Casimir bounds for Fe₈ as a sulfide-bridged singly bridged double cubane

All 8 sites are Fe³⁺ (s = 5/2). H = Σ J Sᵢ·Sⱼ over 13 bonds (model values, cm⁻¹):
J = 400 on 4–5
J = 200 on 1–2, 1–3, 1–4, 2–3, 2–4, 3–4, 5–6, 5–7, 5–8, 6–7, 6–8, 7–8
Bound E₀, the lowest of its 1,679,616 energies, by splitting H into solvable pieces.

Bounds are rounded outwards (lower ones down, upper ones up). Gaps come from the printed bounds.

If H is a sum of pieces, E₀ is at least the sum of their lowest eigenvalues. S(A) sums the spins on the sites A, so S(A)² = Σ s(s+1) + 2Σ Sᵢ·Sⱼ. Two such spins of sizes a and b, coupled to c (written a ⊗ b → c), have S(A)·S(B) = [c(c+1) − a(a+1) − b(b+1)]/2. Images are under the 72 symmetries generated by (2 3), (7 8), (6 7), (1 2) and (1 6)(2 7)(3 8)(4 5).

Minimizing each bond, E₀ ≥ −12×200×(5/2)×(5/2 + 1) − 400×(5/2)×(5/2 + 1) = −24500. That would need S₄·S(1,2,3,5) = −4×8.75 = −35, below its minimum −27.5.

A star is a site with some of its neighbours. A linear program shares the couplings among stars:
  200 S₄·S(1,2,3,5) ≥ −200×(5/2)×(10 + 1) = −5500; likewise S₅·S(4,6,7,8)
  100 S₁·S(2,3) ≥ −100×(5/2)×(5 + 1) = −1500; likewise S₂·S(1,3), S₃·S(1,2), S₆·S(7,8), S₇·S(6,8) and S₈·S(6,7)
Pairs in several pieces get their full J: 2×100 = 200 on 1–2; 2×200 = 400 on 4–5 (and pairs equivalent by symmetry). So E₀ ≥ −2×5500 − 6×1500 = −20000. No weights do better: ⟨Sᵢ·Sⱼ⟩ = −7.5 on 1–2, 1–3, 2–3, 6–7, 6–8, 7–8; −6.25 on 1–4, 2–4, 3–4, 5–6, 5–7, 5–8; −8.75 on 4–5 obeys all such inequalities at this energy. But it makes S(1,2,3,4)² = 35 + 2×(−3×7.5 − 3×6.25) = −47.5, below its minimum 0.

Adding triangles and tetrahedra:
  100 S(1,2,3,4)² ≥ 0; likewise S(5,6,7,8)²
  400 S₄·S₅ ≥ −400×(5/2)×(5/2 + 1) = −3500
Subtract the squares' s(s+1) terms, 800×8.75 = 7000. So E₀ ≥ −3500 − 7000 = −10500. Bicliques such as S(1,2)·S(3,4) gain nothing.

S(A)², S(B)² and S(A)·S(B) commute, so mixed pieces are solvable too, bonded or not:
  200 S₄·S(1,2,3,5) + 50 S(1,2,3,5)² is least at 5/2 ⊗ 5 → 5/2: 200×(−15) + 50×30 = −1500 [2 images]
  −100 S₄·S(6,7,8) + 50 S(6,7,8)² is least at 5/2 ⊗ 5/2 → 5: −100×6.25 + 50×8.75 = −187.5 [2 images]
Pairs in several pieces get their full J: 2×100 = 200 on 1–2; 100 − 100 = 0 on 1–5; 2×200 = 400 on 4–5 (and pairs equivalent by symmetry). Subtract the squares' s(s+1) terms, 700×8.75 = 6125. So E₀ ≥ −2×1500 − 2×187.5 − 6125 = −9500.

Any state's mean energy bounds E₀ from above. A collinear state with 2, 3, 5, 6 down frustrates 1–4, 2–3, 5–6, 7–8 and gives −2500 − 8×1250 + 4×1250 = −7500. In a coupled state Sᵢ acts as gᵢS(A) (projection theorem), with g = 1 at first. Joining A to B adds the energy K times the product S(A)·S(B), where K = Σ J gᵢgⱼ over the bonds between them:
  Align S(2,5) to 5: g = 1/2.
  Align S(4,8) to 5: g = 1/2.
  S₁ with S₃, 5/2 ⊗ 5/2 → 0: product (0 − 8.75 − 8.75)/2 = −8.75, K = 200, energy −1750.
  S₆ with S₇, 5/2 ⊗ 5/2 → 0: product (0 − 8.75 − 8.75)/2 = −8.75, K = 200, energy −1750.
  S(2,5) with S(4,8), 5 ⊗ 5 → 0: product (0 − 30 − 30)/2 = −30, K = 2×200×(1/2)×(1/2) + 400×(1/2)×(1/2) = 200, energy −6000.
So E₀ ≤ −2×1750 − 6000 = −9500, with S = 0.

method | certified E₀ | relative gap to −9500.0
13 bonds | ≥ −24500.0 | 158%
+ 46 stars | ≥ −20000.0 | 111%
+ 10 triangles and tetrahedra | ≥ −10500.0 | 11%
+ 6 bicliques | ≥ −10500.0 | 11%
4 pieces as above | ≥ −9500.0 | 0
SDP, ⟨O†O⟩ ≥ 0 for O linear in the spins (5 moments, <0.1 s) | ≥ −10500.1 | 11%
SDP, O quadratic (37 moments, <0.1 s) | ≥ −9550.1 | 0.53%
collinear | ≤ −7500.0 | 21%
coupled | ≤ −9500.0 | 0

The bounds meet: E₀ = −9500 cm⁻¹ exactly, and the coupled state minimizes every piece of the last split at once.